Two-mode Dicke model of 2 + 50 qubits with a diamagnetic term

Qubits with Pauli matrices X, Y, Z form groups of N = 2 and 50, and Σₛ sums over group s. They couple to two untruncated modes through q = a + a†, q′ = b + b† and yₛ = ΣₛXᵢ/√Nₛ. In units of a's quantum,
H = a†a + 4b†b + 0.5Σ₁Zᵢ + 2Σ₂Zᵢ + 0.25q² + 0.2qy₁ + 0.3qy₂ + 0.3q′y₂.
Enclose the ground energy E over all spin sectors, and ⟨q²⟩.

Bounds and percentage ranges are rounded outwards (lower ends down, upper ends up), and product states' energies are rounded up. Gaps and percentage errors come from the printed numbers.

With |A|² = A†A, a†a = |a − a†|²/4 + q²/4 − 1/2, so the commuting coordinates x = (q, q′, y₁, y₂) have the potential xᵀKx/4, with K = [2, 0, 0.4, 0.6; 0, 4, 0, 0.6; 0.4, 0, 0, 0; 0.6, 0.6, 0, 0]. The qubits' splittings are Δ = 1, 4. If each group were an oscillator (Holstein–Primakoff), the squared frequencies would be the eigenvalues of diag(1, 4, 1, 4)(K + diag(0, 0, 1, 4)), so z⁴ − 35z³ + 346.64z² − 785.12z + 437.4016 = 0 and z ≈ 0.848, 2.05, 13.7, 18.4. The unrounded roots estimate E as (Σ√z − 10)/2 − 101 ≈ −100.828838. A product state with ⟨X⟩ = 0, 0, and each mode in its best Gaussian state, gives E ≤ −100.792893. Ritz's method on 19488 permutation-symmetric states about it gives E ≤ −100.828682, a gain of C ≈ 0.0358.

From below, subtract |A|²/4 for one operator A on each mode and each qubit, as if the ground state were a Gaussian in x.
For a: A = (a − a†) + 1.385q − 0.006q′ + 0.169y₁ + 0.112y₂. Its commutator leaves (1.385 − 1)/2 = 0.1925.
For b: A = 2(b − b†) − 0.013q + 1.994q′ + 0.001y₁ + 0.151y₂. Its commutator leaves (3.988 − 4)/2 = −0.006.
For a qubit of group 1: A = −icY + 1.011(X − y₁/√2) + (0.168q + 0.995y₁ − 0.004y₂)/√2. Its own X has the weight 1.011 + (0.995 − 1.011)/2 = 1.003, so c = 1/1.003 ≈ 0.997009 makes the commutator supply 0.5Z. In the sum over the group, Σ(X − y/√N)² = N − y² and its cross terms cancel, so the group costs 2(c² + 1.011²)/4 ≤ 1.008074.
For a qubit of group 2: A = −icY + 2.001(X − y₂/√50) + (0.224q + 0.151q′ − 0.008y₁ + 1.991y₂)/√50. Its own X has the weight 2.001 + (1.991 − 2.001)/50 = 2.0008, so c = 4/2.0008 ≈ 1.99920032, and the cost is 50(c² + 2.001²)/4 ≤ 100.010037.
Let W's rows be the linear forms in x that end each A. What is left of K is
K + diag(0, 0, 1.011², 2.001²) − WᵀW = [0.003206, 0.000408, 0.00058, 0.001531; 0.000408, 0.001127, 0.000228, −0.001063; 0.00058, 0.000228, 0.00347, 0.000829; 0.001531, −0.001063, 0.000829, 0.004559].
That is positive semidefinite, with the nonzero pivots 0.0032, 0.0011, 0.0033, 0.0022, so E ≥ 0.1925 − 0.006 − 1.008074 − 100.010037 = −100.831611.

With more digits, and with parts of W left out:
restriction | lower bound | gap/C | time
no x in the modes' A (adiabatic) | −103.501 | 75 | 10 ms
W diagonal | −101.586 | 21 | 10 ms
no q or q′ in the qubits' A | −100.883 | 1.5 | 10 ms
no y in the modes' A | −100.862 | 0.93 | 10 ms
no restriction | −100.828719 | 0.0010 | 10 ms
The oscillator estimate is too low by 0.33% to 0.44% of C.

Re-optimized squares give H + 0.01q² ≥ −100.821323 and H − 0.01q² ≥ −100.836199. Subtracting E ≤ −100.828682 and dividing shows 0.7359 ≤ ⟨q²⟩ ≤ 0.7517 in the ground state, where a's vacuum has 1.

With one thing changed, and C taken afresh in each row:
change | product state's energy (⟨X⟩ = 0) | oscillator estimate | E | gap/C
mode–qubit couplings × 0.25 | −100.7928932 | −100.7950677 | [−100.7950695, −100.7950671] | 0.0011
× 0.5 | −100.7928932 | −100.8016458 | [−100.8016407, −100.8016372] | 4.0e-4
× 0.75 | −100.792893 | −100.812799 | [−100.812764, −100.812753] | 5.5e-4
× 1.5 | −100.79289 | −100.87786 | [−100.87707, −100.87686] | 0.0025
× 2 | −100.79289 | −100.95748 | [−100.95370, −100.95271] | 0.0062
each N × 4 | −403.792893 | −403.828838 | [−403.828810, −403.828798] | 3.3e-4
each N × 20 | −2019.792893 | −2019.828838 | [−2019.828890, −2019.828829] | 0.0017